A particle in a convex heptagon

The vertices are A(0, 0), B(5, 0), C(8, 1), D(8, 2), E(6, 3), F(2, 3) and G(0, 2). Bound the lowest eigenvalue λ of the continuum −∇² with hard walls.

Bounds are rounded outwards (lower ones down, upper ones up), and mean energies are rounded up. Gaps and errors come from the printed bounds.

Each side has a linear function d that vanishes on it, and a point's distance from it is d/|∇d|.

side | function | length | value at (7/2, 3/2) | length/distance
AB | d₁ = y | 5 | 3/2 | 10/3
BC | d₂ = 3y + 5 − x | √10 | 6 | 5/3
CD | d₃ = 8 − x | 1 | 9/2 | 2/9
DE | d₄ = 12 − x − 2y | √5 | 11/2 | 10/11
EF | d₅ = 3 − y | 4 | 3/2 | 8/3
FG | d₆ = x + 4 − 2y | √5 | 9/2 | 10/9
GA | d₇ = x | 2 | 7/2 | 4/7

The area is S = 20.5, the perimeter P = 19.634, and the last column adds up to Q = 10.481. As d₁ + d₅ = 3, the inradius is R ≤ 3/(1 + 1) ≤ 1.500. With j = 2.4048255… the first zero of J₀, the classical inequalities for convex regions give:

name | inequality | bound
Hersch | λ ≥ (π/2R)² | 1.096
Makai | λ ≥ (πP/4S)² | 0.5658
Faber–Krahn | λ ≥ πj²/S | 0.8862
Pólya–Szegő | λ ≤ j²Q/2S | 1.479
Pólya | λ ≤ (πP/2S)² | 2.264

Next, |∇ψ|² = (∂yψ)² + (∂xψ)². The longest chords in these directions are 3×(0, 1) (between F and (2, 0)) and 8×(1, 0) (between G and D). On a chord t×v, the squared derivative along v costs at least π²/t², so λ ≥ π²(1/9 + 1/64) ≥ 1.250.

Barta's bound is the infimum of −∇²φ/φ for a positive φ. With φ = d₁ d₃ d₅ d₇ that ratio is

2/(d₁d₅) + 2/(d₃d₇).

Exact Bernstein coefficients on 8 triangles show it to be at least 1.01. At (4, 1.5), where d = (1.5, 5.5, 4, 5, 1.5, 5, 4), it is 1.014. This bound is below Hersch's.

Crouzeix–Raviart elements prove λ₂ ≥ 2.01, so Temple's bound is mean − variance/(2.01 − mean). The trial states are d₁d₂d₃d₄d₅d₆d₇ times a polynomial. The mean energy and variance below belong to the polynomial that is best for Temple, and Rayleigh's upper bound has its own.

degree | terms | mean | variance | Temple | Rayleigh | gap/Rayleigh | time
0 | 1 | 1.526 | 1.52 | no bound | 1.526 | – | 10 ms
1 | 3 | 1.481 | 1.40 | no bound | 1.448 | – | 10 ms
2 | 6 | 1.428 | 0.999 | no bound | 1.378 | – | 10 ms
4 | 15 | 1.4208 | 0.6686 | 0.286 | 1.357 | 79% | 30 ms
6 | 28 | 1.425 | 0.5088 | 0.555 | 1.351 | 59% | 40 ms
8 | 45 | 1.422 | 0.429 | 0.692 | 1.3487 | 49% | 70 ms

Lehmann–Goerisch with 876 quintic finite-element functions gives 1.346548 ≤ λ ≤ 1.346549. Measured from the latter, Temple's error at degree 8 is about 300 times Rayleigh's. At B, with 161.6°, ψ grows as r^1.11, but these polynomials as r².